Density inequalities against level counting for Hs

In atomic units and in the continuum, 108 electrons around a fixed charge 108 have H = Σ (pᵢ²/2 − 108/rᵢ) + Σ 1/rᵢⱼ, with 5778 pairs. Bound the lowest energy E.

Final and intermediate bounds are rounded outwards (lower ones down, upper ones up) unless marked ≈, with the constant K rounded down. Gaps come from the printed bounds.

1. No repulsion. The kinetic energy at density ρ is at least K∫ρ^(5/3) (Lieb–Thirring), with K = 2.23 (Frank, Hundertmark, Jex and Nam), and Kρ^(5/3) − Wρ ≥ −cW₊^(5/2) with c = 0.4(0.6/K)^(3/2). Here c ≤ 0.0559. Write 108/r = W + 108/0.43, so that W > 0 only for r < 0.43 and ∫W₊^(5/2) = (5π²/4)·108^(5/2)·√0.43 ≤ 980700. Then E ≥ −0.0559·980700 − 108·108/0.43 ≥ −81950.

2. Screening. By Lieb and Oxford, Σ 1/rᵢⱼ averages at least the Hartree energy D less 1.68∫ρ^(4/3). Since 1.68ρ^(4/3) ≤ 0.05ρ^(5/3) + 0.84²ρ/0.05, that costs 0.84²·108/0.05 ≤ 1525 and leaves K = 2.18, with c ≤ 0.0578. By convexity D ≥ ∫ρu/r − ½∫u′²dr for any u(r) with u(0) = 0.
Take u = 108 − 108(1 − x)² for x = r/0.39 below 1, and u = 108 beyond. Then (108 − u)/r = W, with W = 108(1 − x)²/r inside and W = 0 outside.
½∫u′²dr = (108²·4/3)/0.78 ≤ 19940 and ∫W₊^(5/2) = 4π·(512/693)·108^(5/2)·√0.39 ≤ 702900, so
E ≥ −0.0578·702900 − 19940 − 1525 ≥ −62100.
With u = 108 − 108e^(−6.6r) the potential left over has rW = 108e^(−6.6r).
½∫u′²dr = 108²·6.6/4 ≤ 19250 and ∫W₊^(5/2) = 4π·108^(5/2)·√(π/16.5) ≤ 664700, so
E ≥ −0.0578·664700 − 19250 − 1525 ≥ −59200.

3. Counting levels instead. Without repulsion the electrons fill the shells −5832/n² as 2, 8, 18, 32, 48, and E ≥ −5832·(2 + 8/4 + 18/9 + 32/16 + 48/25) ≥ −57860.

4. A trial state. For this bound, take the filling 1s² 2p⁶ 2s² 3d¹⁰ 3s² 3p⁶ 4f¹⁴ 4s² 4p⁶ 4d¹⁰ 5g¹⁸ 5s² 5p⁶ 5d¹⁰ 5f¹², which needn't be the atom's own. Average over determinants and drop exchange. By Newton's theorem each pair repels by at most ⟨1/r⟩ of its later member, so each subshell sees a point charge Z* and can be hydrogenic. Within a nodeless one there is a further factor 1 − C(4n, 2n)/16ⁿ, at most 5/8 for 1s, 0.73 for 2p, 0.78 for 3d, 0.81 for 4f and 0.83 for 5g. Some combination of hydrogenic 4f and 5f is orthogonal to the 4f already chosen, and serves as 5f with energy at most −Z*²/50; likewise for 2s, 3s, 3p, 4s, 4p, 4d, 5s, 5p and 5d.
1s²: Z* = 108 − 5/16 = 107.6875, energy −2·107.6875²/2 ≤ −11596
2p⁶: Z* = 108 − 2 − 2.5·0.73 = 104.175, energy −6·104.175²/8 ≤ −8139
2s²: Z* = 108 − 8 − 0.5 = 99.5, energy −2·99.5²/8 ≤ −2475
3d¹⁰: Z* = 108 − 10 − 4.5·0.78 = 94.49, energy −10·94.49²/18 ≤ −4960
3s²: Z* = 108 − 20 − 0.5 = 87.5, energy −2·87.5²/18 ≤ −850
3p⁶: Z* = 108 − 22 − 2.5 = 83.5, energy −6·83.5²/18 ≤ −2324
4f¹⁴: Z* = 108 − 28 − 6.5·0.81 = 74.735, energy −14·74.735²/32 ≤ −2443
4s²: Z* = 108 − 42 − 0.5 = 65.5, energy −2·65.5²/32 ≤ −268
4p⁶: Z* = 108 − 44 − 2.5 = 61.5, energy −6·61.5²/32 ≤ −709
4d¹⁰: Z* = 108 − 50 − 4.5 = 53.5, energy −10·53.5²/32 ≤ −894
5g¹⁸: Z* = 108 − 60 − 8.5·0.83 = 40.945, energy −18·40.945²/50 ≤ −603
5s²: Z* = 108 − 78 − 0.5 = 29.5, energy −2·29.5²/50 ≤ −34
5p⁶: Z* = 108 − 80 − 2.5 = 25.5, energy −6·25.5²/50 ≤ −78
5d¹⁰: Z* = 108 − 86 − 4.5 = 17.5, energy −10·17.5²/50 ≤ −61
5f¹²: Z* = 108 − 96 − 5.5 = 6.5, energy −12·6.5²/50 ≤ −10
The sum is −35444, and rounding up, E ≤ −35440.

Result: −57860 ≤ E ≤ −35440. Relative to the trial state's total binding, 35440, the gaps are 131% (Lieb–Thirring), 75.2% (quadratic screening), 67.0% (exponential screening) and 63.3% (bare shells). A numerical mean field gives −37550 (uncertified), 20310 above the lower bound and 2110 below the upper. Steps 1 and 3 bound the same operator, and step 1 is 24090 lower. With its radius retuned it scales as 1/K, so the semiclassical K = 2.871 would give −81950·2.23/2.871 ≈ −63700. Screening wins back 22750, which is less than that loss of 24090.